Which orbitals need the T2′ condition

Example 1: thionitrous acid, in 6-31G

Thionitrous acid (HNOS, SMILES SN=O). Its nuclei are fixed at these points, in Å:
S 0.161 −0.952 0
N −0.48 0.599 0
O 0.231 1.565 0
H −1.071 −1.479 0
We keep 18 electrons in 26 localized RHF/6-31G orbitals, and freeze 14 core electrons. Filled in Hartree–Fock: 1 = sp(S), 2 = pz(S), 3 = σ(S–N), 4 = σ(S–H), 5 = sp(N), 6 = σ(N–O), 7 = πz(N–O), 8 = s(O), 9 = p(O). Empty: 10 = σ*(S–N), 11 = σ*(S–H), 12 = σ*(N–O), 13 = πz*(N–O). Outer (empty, and beyond the valence shells): 14–17 = s, px, py, pz on S; 18–21 = s, px, py, pz on N; 22–25 = s, px, py, pz on O; 26 = s on H.

H is the Hamiltonian in these orbitals, defined by its integrals rounded to doubles, and E₀ is its lowest singlet energy, in this finite basis and not the continuum. Energies are in millihartree, measured from the Hartree–Fock energy, rounded to −527.16562 hartree. Hartree–Fock means the solution that our iterations reach, which need not be the lowest. Bounds are proved, rounding errors included, and other numbers are only computed. The bounds are rounded outwards, and the windows between them come from the printed numbers, as do percentages. A solve can stop short of its optimum, usually by under 0.1 millihartree, so two solves of the same program can differ slightly.

A lower bound L comes from a semidefinite program that writes H − L as a sum of squares, plus terms that vanish at this electron number and spin. The P, Q and G conditions supply the squares O†O in which O is a sum of terms a_p a_q (P), of terms a†_p a†_q (Q), or of terms a†_p a_q and a constant (G). The T2′ condition supplies (C + u)†(C + u) + (C + v)(C + v)†, whose three-body parts cancel. Here C is a sum of cubic terms a†_p a_q a_r, and u and v are sums of single annihilators. We use the doublet part of T2′, in which C has spin ½ and is a sum of terms E_pq a_r, where E_pq = a†_p↑ a_q↑ + a†_p↓ a_q↓. The dual program minimizes the energy over one- and two-electron density matrices that give the vanishing terms a zero mean and no allowed square a negative one. No real state need have these relaxed density matrices. A square's mean is a quadratic form in its coefficients, so each condition says that this form's matrix has no negative eigenvalue. To write it, we normal-order the terms with respect to Hartree–Fock, and count distinct products of spin-orbital operators as orthonormal.

An upper bound comes from a trial state, for which we try two or more choices of orbitals and starting point, suggested by a rough solve with T2′, and keep the most promising. Apart from the bound, we compute the state's second-order perturbation correction, from a random sample of its terms if there are too many to sum.

A selected-CI trial state of about 1 million determinants in localized orbitals gives E₀ ≤ −323.6, and second-order perturbation theory would lower its energy by 3.6. P, Q and G give E₀ ≥ −426.3, so the window between the bounds is 102.7 wide.

The whole T2′ matrix has rows for 26³ = 17576 index triples pqr. It gives E₀ ≥ −331.3, a window of 7.7. To see which orbitals it needs, we now allow only the triples with all three indices in a set A, and let u and v range over all orbitals. Each round tries adding each group of orbitals to A, and keeps the change that gains most. We stop once we have 94% of the whole matrix's gain or 70% of its triples, or when only one group is left. A group's change in occupation is the sum of |occupation − Hartree–Fock occupation| over its orbitals.
group | orbitals | change in occupation in the trial state | in the relaxed density matrices of P, Q and G
filled(S) | 1, 2 | 0.064 | 0.121
σ(S–N) | 3, 10 | 0.111 | 0.169
σ(S–H) | 4, 11 | 0.061 | 0.089
sp(N) | 5 | 0.035 | 0.095
σ(N–O) | 6, 12 | 0.064 | 0.082
πz(N–O) | 7, 13 | 0.211 | 0.328
filled(O) | 8, 9 | 0.055 | 0.131
outer s(S) | 14 | 0.007 | 0.017
outer p(S) | 15–17 | 0.018 | 0.039
outer s(N) | 18 | 0.007 | 0.013
outer p(N) | 19–21 | 0.020 | 0.037
outer s(O) | 22 | 0.008 | 0.012
outer p(O) | 23–25 | 0.028 | 0.041
outer(H) | 26 | 0.002 | 0.004

Before trying a change, we find the lowest and the fifth-lowest eigenvalue of the enlarged T2′ matrix at the present relaxed density matrices, in thousandths. A negative eigenvalue is a violation, and any above −0.05 is shown as 0. We also find the excess pair energy: how much lower the relaxed density matrices put the mean of H's double excitations ij → ab, from occupied to empty orbitals, than the trial state does. It counts the excitations whose four indices would contain an allowed triple for the first time. We leave it out where it is negligible for every change, and altogether if the relaxed one-electron density matrix, with either none or all of the triples, is far from the trial state's.

We start with σ(S–N) and πz(N–O), where the trial state changes the occupations most. That allows 4³ = 64 triples and gives E₀ ≥ −426.3, a window of 102.7.

Round 1, with A = {3, 7, 10, 13}.
change | new triples | lowest eigenvalue | fifth | excess pair energy
filled(S) | 152 | −4.5 | −0.3 | 7.7
σ(S–H) | 152 | −2.7 | −0.7 | 6.4
sp(N) | 61 | −2.4 | 0 | 5.8
σ(N–O) | 152 | −2.4 | −0.7 | 12.3
filled(O) | 152 | −2.2 | 0 | 5.3
outer s(S) | 61 | 0 | 0 | 0.7
outer p(S) | 279 | 0 | 0 | 2.8
outer s(N) | 61 | 0 | 0 | 1.2
outer p(N) | 279 | −0.9 | 0 | 4.8
outer s(O) | 61 | 0 | 0 | 0.4
outer p(O) | 279 | 0 | 0 | 2.7
outer(H) | 61 | 0 | 0 | 0.1
Gains (here and below, from the unrounded bounds), largest first: σ(N–O) 0.18, filled(S) 0.07, sp(N) 0.03, σ(S–H) 0.02, filled(O) 0.01, outer s(S) 0.00, outer p(S) 0.00, outer s(N) 0.00, outer p(N) 0.00, outer s(O) 0.00, outer p(O) 0.00, outer(H) 0.00.
We add σ(N–O), which allows 6³ = 216 triples and gives E₀ ≥ −426.2, a window of 102.6.

Round 2, with A = {3, 6, 7, 10, 12, 13}.
change | new triples | lowest eigenvalue | fifth | excess pair energy
filled(S) | 296 | −5.8 | −3.2 | 8.9
σ(S–H) | 296 | −3.5 | −2.4 | 7.3
sp(N) | 127 | −4.9 | −3.3 | 7.9
filled(O) | 296 | −5.3 | −3.0 | 9.8
outer s(S) | 127 | −0.6 | 0 | 0.9
outer p(S) | 513 | −1.7 | −0.4 | 3.2
outer s(N) | 127 | −1.0 | −0.1 | 3.1
outer p(N) | 513 | −3.8 | −1.7 | 6.7
outer s(O) | 127 | −0.5 | 0 | 0.6
outer p(O) | 513 | −2.8 | −1.4 | 6.8
outer(H) | 127 | −0.1 | 0 | 0.1
Gains, largest first: filled(O) 1.8, sp(N) 1.3, outer p(N) 1.1, outer p(O) 0.88, filled(S) 0.57, σ(S–H) 0.21, outer s(N) 0.16, outer p(S) 0.12, outer s(O) 0.07, outer s(S) 0.03, outer(H) 0.01.
We add filled(O), which allows 8³ = 512 triples and gives E₀ ≥ −424.4, a window of 100.8.

Round 3, with A = {3, 6–10, 12, 13}.
change | new triples | lowest eigenvalue | fifth | excess pair energy
filled(S) | 488 | −10.4 | −6.2 | 8.9
σ(S–H) | 488 | −6.3 | −4.0 | 7.6
sp(N) | 217 | −9.9 | −6.3 | 8.1
outer s(S) | 217 | −1.6 | −0.6 | 0.9
outer p(S) | 819 | −3.0 | −1.6 | 3.5
outer s(N) | 217 | −1.8 | −1.0 | 3.1
outer p(N) | 819 | −4.9 | −3.0 | 7.3
outer s(O) | 217 | −2.3 | −1.0 | 7.0
outer p(O) | 819 | −5.1 | −3.8 | 13.4
outer(H) | 217 | −0.2 | −0.1 | 0.1
Gains, largest first: outer p(O) 5.6, sp(N) 4.6, outer p(N) 3.7, filled(S) 2.5, outer s(O) 1.3, σ(S–H) 1.1, outer s(N) 0.90, outer p(S) 0.73, outer s(S) 0.20, outer(H) 0.03.
We add outer p(O), which allows 11³ = 1331 triples and gives E₀ ≥ −418.8, a window of 95.2.

Round 4, with A = {3, 6–10, 12, 13, 23–25}.
change | new triples | lowest eigenvalue | fifth | excess pair energy
filled(S) | 866 | −10.9 | −7.1 | 9.1
σ(S–H) | 866 | −7.8 | −4.6 | 7.6
sp(N) | 397 | −10.4 | −6.9 | 8.1
outer s(S) | 397 | −1.5 | −0.6 | 0.9
outer p(S) | 1413 | −3.1 | −1.8 | 3.6
outer s(N) | 397 | −2.1 | −1.1 | 3.0
outer p(N) | 1413 | −5.2 | −3.3 | 7.2
outer s(O) | 397 | −4.7 | −2.2 | 2.8
outer(H) | 397 | −0.2 | −0.1 | 0.1
Gains, largest first: sp(N) 7.5, outer p(N) 7.1, outer s(O) 6.6, filled(S) 4.4, σ(S–H) 2.0, outer s(N) 1.9, outer p(S) 1.5, outer s(S) 0.44, outer(H) 0.10.
We add sp(N), which allows 12³ = 1728 triples and gives E₀ ≥ −411.4, a window of 87.8.

Round 5, with A = {3, 5–10, 12, 13, 23–25}.
change | new triples | lowest eigenvalue | fifth | excess pair energy
filled(S) | 1016 | −14.0 | −10.0 | 10.0
σ(S–H) | 1016 | −10.7 | −6.3 | 8.0
outer s(S) | 469 | −1.7 | −1.1 | 0.9
outer p(S) | 1647 | −3.5 | −2.4 | 3.8
outer s(N) | 469 | −3.1 | −1.3 | 4.8
outer p(N) | 1647 | −5.9 | −3.9 | 10.4
outer s(O) | 469 | −4.7 | −2.1 | 3.2
outer(H) | 469 | −0.3 | −0.2 | 0.2
Gains, largest first: outer p(N) 10.8, outer s(O) 7.8, filled(S) 7.6, σ(S–H) 3.5, outer s(N) 3.5, outer p(S) 2.3, outer s(S) 0.72, outer(H) 0.18.
We add outer p(N), which allows 15³ = 3375 triples and gives E₀ ≥ −400.5, a window of 76.9.

Round 6, with A = {3, 5–10, 12, 13, 19–21, 23–25}.
change | new triples | lowest eigenvalue | fifth | excess pair energy
filled(S) | 1538 | −14.5 | −10.7 | 11.9
σ(S–H) | 1538 | −13.2 | −7.3 | 8.9
outer s(S) | 721 | −2.5 | −1.5 | 1.1
outer p(S) | 2457 | −4.2 | −3.1 | 3.9
outer s(N) | 721 | −4.2 | −1.8 | 2.8
outer s(O) | 721 | −4.8 | −2.3 | 3.0
outer(H) | 721 | −0.5 | −0.3 | 0.2
Gains, largest first: filled(S) 10.9, outer s(O) 9.5, outer s(N) 7.1, σ(S–H) 5.4, outer p(S) 3.9, outer s(S) 1.2, outer(H) 0.32.
We add filled(S), which allows 17³ = 4913 triples and gives E₀ ≥ −389.6, a window of 66.0.

Round 7, with A = {1–3, 5–10, 12, 13, 19–21, 23–25}.
change | new triples | lowest eigenvalue | fifth | excess pair energy
σ(S–H) | 1946 | −18.7 | −10.6 | 10.2
outer s(S) | 919 | −3.0 | −1.5 | 3.7
outer p(S) | 3087 | −5.4 | −4.1 | 7.8
outer s(N) | 919 | −4.3 | −2.0 | 3.1
outer s(O) | 919 | −5.1 | −2.5 | 3.1
outer(H) | 919 | −0.8 | −0.4 | 0.2
Gains, largest first: σ(S–H) 11.7, outer s(O) 11.2, outer s(N) 8.9, outer p(S) 7.2, outer s(S) 2.5, outer(H) 0.47.
We add σ(S–H), which allows 19³ = 6859 triples and gives E₀ ≥ −378.0, a window of 54.4.

Round 8, with A = {1–13, 19–21, 23–25}.
change | new triples | lowest eigenvalue | fifth | excess pair energy
outer s(S) | 1141 | −3.8 | −2.3 | 4.1
outer p(S) | 3789 | −7.3 | −5.6 | 7.6
outer s(N) | 1141 | −4.1 | −2.0 | 2.9
outer s(O) | 1141 | −4.9 | −2.5 | 3.0
outer(H) | 1141 | −1.7 | −0.8 | 0.9
Gains, largest first: outer p(S) 12.4, outer s(O) 12.3, outer s(N) 10.0, outer s(S) 4.3, outer(H) 1.5.
We add outer p(S), which allows 22³ = 10648 triples and gives E₀ ≥ −365.6, a window of 42.0.

Round 9, with A = {1–13, 15–17, 19–21, 23–25}.
change | new triples | lowest eigenvalue | fifth | excess pair energy
outer s(S) | 1519 | −4.6 | −2.3 | 1.7
outer s(N) | 1519 | −3.9 | −1.9 | 2.6
outer s(O) | 1519 | −4.5 | −2.4 | 2.9
outer(H) | 1519 | −1.9 | −1.0 | 0.7
Gains, largest first: outer s(O) 12.8, outer s(N) 11.0, outer s(S) 8.1, outer(H) 2.2.
We add outer s(O), which allows 23³ = 12167 triples and gives E₀ ≥ −352.7, a window of 29.1.

Round 10, with A = {1–13, 15–17, 19–25}.
change | new triples | lowest eigenvalue | fifth | excess pair energy
outer s(S) | 1657 | −4.3 | −2.2 | 1.6
outer s(N) | 1657 | −3.7 | −1.9 | 2.2
outer(H) | 1657 | −1.8 | −0.9 | 0.7
Gains, largest first: outer s(N) 11.5, outer s(S) 8.1, outer(H) 2.3.
We add outer s(N), which allows 24³ = 13824 triples and gives E₀ ≥ −341.3, a window of 17.7.

So 79% of the triples gain 85.0 of the possible 95.0, or 89%.

Example 2: ammonia oxide with its N–H5 bond stretched to 1.70 Å, in 6-31G

The definitions and methods carry over from above, with every symbol now referring to this example.

Ammonia oxide (H₃NO, SMILES [NH3+][O-]), with its N–H5 bond stretched from 1.04 to 1.70 Å. Its nuclei are fixed at these points, in Å:
N −0.047 −0.521 0
O −0.014 0.824 0
H3 −0.541 −0.887 0.841
H4 −0.541 −0.887 −0.841
H5 1.522 −1.176 0
We keep 14 electrons in 22 localized RHF/6-31G orbitals, and freeze 4 core electrons. Filled in Hartree–Fock: 1 = σ(N–O), 2 = σ(N–H3), 3 = σ(N–H4), 4 = σ(N–H5), 5 = s(O), 6 = pz(O), 7 = p(O). Empty: 8 = σ*(N–O), 9 = σ*(N–H3), 10 = σ*(N–H4), 11 = σ*(N–H5). Outer (empty, and beyond the valence shells): 12–15 = s, px, py, pz on N; 16–19 = s, px, py, pz on O; 20 = s on H3; 21 = s on H4; 22 = s on H5.

Energies are in millihartree, measured from the Hartree–Fock energy, rounded to −130.76563 hartree.

A selected-CI trial state of about 500,000 determinants in natural orbitals gives E₀ ≤ −313.7, and second-order perturbation theory would lower its energy by 2.3. P, Q and G give E₀ ≥ −391.7, so the window between the bounds is 78.0 wide.

The whole T2′ matrix has rows for 22³ = 10648 index triples pqr. It gives E₀ ≥ −319.6, a window of 5.9. To see which orbitals it needs, we now allow only the triples with all three indices in a set A, and let u and v range over all orbitals. Each round tries adding each group of orbitals to A, and also loosening the rule so that a triple needs one index fewer in A, and keeps the change that gains most per new triple. Where two tries are the same up to symmetry, we may solve just one.
group | orbitals | change in occupation in the trial state | in the relaxed density matrices of P, Q and G
σ(N–O) | 1, 8 | 0.112 | 0.136
σ(N–H3) | 2, 9 | 0.059 | 0.089
σ(N–H4) | 3, 10 | 0.059 | 0.089
σ(N–H5) | 4, 11 | 0.431 | 0.489
s(O) | 5 | 0.019 | 0.027
pz(O) | 6 | 0.024 | 0.061
p(O) | 7 | 0.186 | 0.233
outer s(N) | 12 | 0.003 | 0.005
outer p(N) | 13–15 | 0.020 | 0.031
outer s(O) | 16 | 0.009 | 0.013
outer p(O) | 17–19 | 0.034 | 0.046
outer(H) | 20–22 | 0.007 | 0.013

We start with σ(N–H5) and p(O), where the trial state changes the occupations most. That allows 3³ = 27 triples and gives E₀ ≥ −391.6, a window of 77.9.

Round 1, with A = {4, 7, 11}.
change | new triples | lowest eigenvalue | fifth | excess pair energy
σ(N–O) | 98 | −5.8 | −3.6 | 8.8
σ(N–H3) | 98 | −4.6 | −2.2 | 8.1
σ(N–H4) | 98 | −4.6 | −2.2 | 8.1
s(O) | 37 | −1.9 | 0 | 0.7
pz(O) | 37 | −3.5 | 0 | 0.6
outer s(N) | 37 | −1.1 | 0 | 0.4
outer p(N) | 189 | −4.2 | 0 | 3.4
outer s(O) | 37 | −0.7 | 0 | 0.3
outer p(O) | 189 | −3.2 | 0 | 3.1
outer(H) | 189 | −1.0 | 0 | 0.8
looser rule | 513 | −10.9 | −6.5 | 12.0
Gains (here and below, from the unrounded bounds), largest first: looser rule 1.5, σ(N–O) 0.35, σ(N–H3) 0.22, σ(N–H4) 0.22, outer p(N) 0.08, outer p(O) 0.03, pz(O) 0.02, s(O) 0.01, outer(H) 0.01, outer s(N) 0.00, outer s(O) 0.00.
We add σ(N–O), which allows 5³ = 125 triples and gives E₀ ≥ −391.3, a window of 77.6.

Round 2, with A = {1, 4, 7, 8, 11}.
change | new triples | lowest eigenvalue | fifth | excess pair energy
σ(N–H3) | 218 | −7.3 | −4.5 | 14.8
σ(N–H4) | 218 | −7.3 | −4.5 | 14.8
s(O) | 91 | −3.6 | −2.2 | 3.7
pz(O) | 91 | −3.4 | −0.4 | 3.6
outer s(N) | 91 | −0.9 | −0.3 | 1.3
outer p(N) | 387 | −4.7 | −2.1 | 6.3
outer s(O) | 91 | −0.8 | −0.4 | 0.4
outer p(O) | 387 | −3.7 | −1.6 | 6.0
outer(H) | 387 | −0.7 | −0.3 | 1.3
looser rule | 1275 | −12.5 | −8.5 | 23.2
Gains, largest first: looser rule 7.1, σ(N–H3) 1.3, σ(N–H4) 1.3, outer p(N) 0.76, s(O) 0.59, outer p(O) 0.56, pz(O) 0.14, outer(H) 0.10, outer s(N) 0.08, outer s(O) 0.07.
We add s(O), which allows 6³ = 216 triples and gives E₀ ≥ −390.7, a window of 77.0.

Round 3, with A = {1, 4, 5, 7, 8, 11}.
change | new triples | lowest eigenvalue | fifth | excess pair energy
σ(N–H3) | 296 | −8.0 | −5.1 | 15.1
σ(N–H4) | 296 | −8.0 | −5.1 | 15.1
pz(O) | 127 | −4.3 | −1.3 | 4.8
outer s(N) | 127 | −1.1 | −0.4 | 1.2
outer p(N) | 513 | −4.6 | −2.3 | 6.5
outer s(O) | 127 | −2.2 | −1.3 | 4.7
outer p(O) | 513 | −4.6 | −2.6 | 11.1
outer(H) | 513 | −1.1 | −0.6 | 1.3
looser rule | 1728 | −12.8 | −8.8 | 27.9
Gains, largest first: looser rule 11.4, σ(N–H3) 2.1, σ(N–H4) 2.1, outer p(O) 1.9, outer p(N) 1.4, outer s(O) 0.83, pz(O) 0.60, outer(H) 0.24, outer s(N) 0.18.
We add σ(N–H3), which allows 8³ = 512 triples and gives E₀ ≥ −388.6, a window of 74.9.

Round 4, with A = {1, 2, 4, 5, 7–9, 11}.
change | new triples | lowest eigenvalue | fifth | excess pair energy
σ(N–H4) | 488 | −17.8 | −11.3 | 12.8
pz(O) | 217 | −5.6 | −3.5 | 4.5
outer s(N) | 217 | −1.0 | −0.5 | 2.3
outer p(N) | 819 | −5.4 | −3.1 | 8.4
outer s(O) | 217 | −2.5 | −1.5 | 5.2
outer p(O) | 819 | −4.9 | −3.2 | 11.2
outer(H) | 819 | −2.1 | −0.9 | 2.1
looser rule | 2688 | −21.0 | −13.1 | 25.7
Gains, largest first: looser rule 25.2, σ(N–H4) 10.0, outer p(N) 4.4, outer p(O) 3.2, pz(O) 2.0, outer s(O) 1.3, outer(H) 1.2, outer s(N) 0.58.
We add σ(N–H4), which allows 10³ = 1000 triples and gives E₀ ≥ −378.6, a window of 64.9.

Round 5, with A = {1–5, 7–11}.
change | new triples | lowest eigenvalue | fifth | excess pair energy
pz(O) | 331 | −8.5 | −5.4 | 4.3
outer s(N) | 331 | −1.5 | −0.8 | 3.8
outer p(N) | 1197 | −6.8 | −4.6 | 9.5
outer s(O) | 331 | −2.7 | −1.7 | 5.2
outer p(O) | 1197 | −5.3 | −3.6 | 11.0
outer(H) | 1197 | −2.3 | −1.6 | 3.0
looser rule | 3600 | −13.8 | −10.3 | 23.5
Gains, largest first: looser rule 34.0, outer p(N) 11.5, outer p(O) 5.6, pz(O) 4.9, outer(H) 3.5, outer s(O) 2.1, outer s(N) 1.9.
We add pz(O), which allows 11³ = 1331 triples and gives E₀ ≥ −373.7, a window of 60.0.

Round 6, with A = {1–11}.
change | new triples | lowest eigenvalue | fifth | excess pair energy
outer s(N) | 397 | −1.4 | −0.8 | 3.8
outer p(N) | 1413 | −6.7 | −4.7 | 9.2
outer s(O) | 397 | −2.9 | −1.8 | 8.1
outer p(O) | 1413 | −7.3 | −4.7 | 13.3
outer(H) | 1413 | −2.5 | −1.8 | 3.0
looser rule | 3993 | −11.9 | −9.1 | 25.6
Gains, largest first: looser rule 43.2, outer p(N) 13.1, outer p(O) 10.3, outer(H) 4.3, outer s(O) 3.0, outer s(N) 2.3.
We loosen the rule to at least two indices in A, which allows 11³ + 3·11²·11 = 5324 triples and gives E₀ ≥ −330.5, a window of 16.8.

Round 7, with A = {1–11}.
change | new triples | lowest eigenvalue | fifth
outer s(N) | 724 | −1.0 | −0.5
outer p(N) | 2124 | −1.9 | −1.1
outer s(O) | 724 | −2.4 | −0.7
outer p(O) | 2124 | −3.1 | −1.4
outer(H) | 2124 | −1.0 | −0.4
looser rule | 3993 | −3.3 | −2.1
Gains, largest first: looser rule 10.7, outer p(O) 5.8, outer p(N) 4.6, outer s(O) 3.1, outer(H) 2.3, outer s(N) 1.7.
We add outer s(O), which allows 12³ + 3·12²·10 = 6048 triples and gives E₀ ≥ −327.4, a window of 13.7.

Round 8, with A = {1–11, 16}.
change | new triples | lowest eigenvalue | fifth
outer s(N) | 712 | −0.9 | −0.4
outer p(N) | 2052 | −1.7 | −1.0
outer p(O) | 2052 | −2.0 | −0.8
outer(H) | 2052 | −1.0 | −0.4
looser rule | 3600 | −2.7 | −1.7
Gains, largest first: looser rule 7.7, outer p(O) 4.2, outer p(N) 4.0, outer(H) 2.2, outer s(N) 1.6.
We add outer s(N), which allows 13³ + 3·13²·9 = 6760 triples and gives E₀ ≥ −325.9, a window of 12.2.

Round 9, with A = {1–12, 16}.
change | new triples | lowest eigenvalue | fifth
outer p(N) | 1944 | −1.3 | −0.7
outer p(O) | 1944 | −1.9 | −0.8
outer(H) | 1944 | −1.0 | −0.4
looser rule | 3159 | −2.3 | −1.5
Gains, largest first: looser rule 6.1, outer p(O) 3.8, outer p(N) 3.0, outer(H) 2.2.
We add outer p(O), which allows 16³ + 3·16²·6 = 8704 triples and gives E₀ ≥ −322.1, a window of 8.4.

So 82% of the triples gain 69.6 of the possible 72.1, or 97%.

Example 3: the molecule CH₃NOS (SMILES O=NCS), in the valence orbitals of 6-31G

The definitions and methods carry over from above, with every symbol now referring to this example.

The molecule CH₃NOS (SMILES O=NCS). Its nuclei are fixed at these points, in Å:
O −0.813 1.5 0
N 0.393 1.367 0
C 0.939 0.062 0
S −0.236 −1.339 0
H5 1.586 −0.008 −0.879
H6 1.586 −0.008 0.879
H7 −1.274 −0.488 0
We keep 24 electrons in 19 localized RHF/6-31G valence orbitals, freeze 16 core electrons and leave out everything beyond the span of the intrinsic atomic orbitals (built on a minimal ANO-RCC basis). Filled in Hartree–Fock: 1 = s(O), 2 = p(O), 3 = σ(O–N), 4 = πz(O–N), 5 = sp(N), 6 = σ(N–C), 7 = σ(C–S), 8 = σ(C–H5), 9 = σ(C–H6), 10 = sp(S), 11 = pz(S), 12 = σ(S–H7). Empty: 13 = σ*(O–N), 14 = πz*(O–N), 15 = σ*(N–C), 16 = σ*(C–S), 17 = σ*(C–H5), 18 = σ*(C–H6), 19 = σ*(S–H7).

Energies are in millihartree, measured from the Hartree–Fock energy, rounded to −566.19691 hartree.

A selected-CI trial state of about 1.8 million determinants in localized orbitals gives E₀ ≤ −228.4, and second-order perturbation theory would lower its energy by 0.13. P, Q and G give E₀ ≥ −294.5, so the window between the bounds is 66.1 wide.

The whole T2′ matrix has rows for 19³ = 6859 index triples pqr. It gives E₀ ≥ −231.0, a window of 2.6. To see which orbitals it needs, we now allow only the triples with all three indices in a set A, and let u and v range over all orbitals. Each round tries adding each group of orbitals to A, and also loosening the rule so that a triple needs one index fewer in A, and keeps the change that gains most per new triple.
group | orbitals | change in occupation in the trial state | in the relaxed density matrices of P, Q and G
filled(O) | 1, 2 | 0.015 | 0.045
σ(O–N) | 3, 13 | 0.059 | 0.072
πz(O–N) | 4, 14 | 0.201 | 0.290
sp(N) | 5 | 0.017 | 0.051
σ(N–C) | 6, 15 | 0.058 | 0.084
σ(C–S) | 7, 16 | 0.070 | 0.099
C–H bonds | 8, 9, 17, 18 | 0.098 | 0.149
filled(S) | 10, 11 | 0.011 | 0.026
σ(S–H7) | 12, 19 | 0.059 | 0.073

We start with πz(O–N) and C–H bonds, where the trial state changes the occupations most. That allows 6³ = 216 triples and gives E₀ ≥ −292.7, a window of 64.3.

Round 1, with A = {4, 8, 9, 14, 17, 18}.
change | new triples | lowest eigenvalue | fifth | excess pair energy
filled(O) | 296 | −1.5 | −0.5 | 3.9
σ(O–N) | 296 | −5.5 | −3.2 | 6.1
sp(N) | 127 | −1.4 | −0.7 | 3.8
σ(N–C) | 296 | −9.9 | −7.1 | 17.6
σ(C–S) | 296 | −8.7 | −6.5 | 11.8
filled(S) | 296 | −2.3 | −1.5 | 0.5
σ(S–H7) | 296 | −4.8 | −2.2 | 2.8
looser rule | 1404 | −16.6 | −11.5 | 21.3
Gains (here and below, from the unrounded bounds), largest first: looser rule 14.6, σ(N–C) 4.7, σ(C–S) 3.8, σ(O–N) 1.2, filled(S) 0.68, σ(S–H7) 0.38, sp(N) 0.34, filled(O) 0.29.
We add σ(N–C), which allows 8³ = 512 triples and gives E₀ ≥ −288.1, a window of 59.7.

Round 2, with A = {4, 6, 8, 9, 14, 15, 17, 18}.
change | new triples | lowest eigenvalue | fifth | excess pair energy
filled(O) | 488 | −4.5 | −2.6 | 3.3
σ(O–N) | 488 | −10.4 | −5.5 | 8.6
sp(N) | 217 | −5.1 | −2.5 | 5.7
σ(C–S) | 488 | −13.8 | −11.0 | 10.2
filled(S) | 488 | −3.2 | −2.3 | 0.8
σ(S–H7) | 488 | −7.6 | −3.3 | 3.4
looser rule | 2112 | −18.1 | −14.5 | 14.5
Gains, largest first: looser rule 22.5, σ(C–S) 12.2, σ(O–N) 5.4, sp(N) 2.4, filled(O) 2.0, filled(S) 1.6, σ(S–H7) 1.3.
We add σ(C–S), which allows 10³ = 1000 triples and gives E₀ ≥ −275.9, a window of 47.5.

Round 3, with A = {4, 6–9, 14–18}.
change | new triples | lowest eigenvalue | fifth | excess pair energy
filled(O) | 728 | −4.9 | −2.9 | 3.6
σ(O–N) | 728 | −13.5 | −7.7 | 8.8
sp(N) | 331 | −6.3 | −3.8 | 4.7
filled(S) | 728 | −4.4 | −2.8 | 2.4
σ(S–H7) | 728 | −13.9 | −6.6 | 5.1
looser rule | 2700 | −17.6 | −13.3 | 12.1
Gains, largest first: looser rule 21.5, σ(O–N) 8.3, sp(N) 4.3, σ(S–H7) 4.1, filled(S) 3.5, filled(O) 3.2.
We add sp(N), which allows 11³ = 1331 triples and gives E₀ ≥ −271.6, a window of 43.2.

Round 4, with A = {4–9, 14–18}.
change | new triples | lowest eigenvalue | fifth | excess pair energy
filled(O) | 866 | −6.1 | −3.2 | 4.0
σ(O–N) | 866 | −16.3 | −8.5 | 8.2
filled(S) | 866 | −5.0 | −2.9 | 2.3
σ(S–H7) | 866 | −16.8 | −7.8 | 5.2
looser rule | 2904 | −17.7 | −12.4 | 10.5
Gains, largest first: looser rule 21.9, σ(O–N) 13.2, σ(S–H7) 5.1, filled(O) 4.7, filled(S) 4.3.
We add σ(O–N), which allows 13³ = 2197 triples and gives E₀ ≥ −258.3, a window of 29.9.

Round 5, with A = {3–9, 13–18}.
change | new triples | lowest eigenvalue | fifth | excess pair energy
filled(O) | 1178 | −6.5 | −4.3 | 4.7
filled(S) | 1178 | −4.6 | −2.9 | 2.2
σ(S–H7) | 1178 | −17.5 | −8.5 | 5.7
looser rule | 3042 | −14.4 | −8.3 | 7.6
Gains, largest first: looser rule 17.5, filled(O) 11.2, σ(S–H7) 6.8, filled(S) 4.9.
We add filled(O), which allows 15³ = 3375 triples and gives E₀ ≥ −247.1, a window of 18.7.

Round 6, with A = {1–9, 13–18}.
change | new triples | lowest eigenvalue | fifth | excess pair energy
filled(S) | 1538 | −4.0 | −2.8 | 2.1
σ(S–H7) | 1538 | −19.3 | −9.3 | 3.6
looser rule | 2700 | −10.5 | −7.0 | 3.4
Gains, largest first: looser rule 10.7, σ(S–H7) 9.4, filled(S) 5.1.
We add σ(S–H7), which allows 17³ = 4913 triples and gives E₀ ≥ −237.7, a window of 9.3.

So 72% of the triples gain 56.8 of the possible 63.5, or 89%.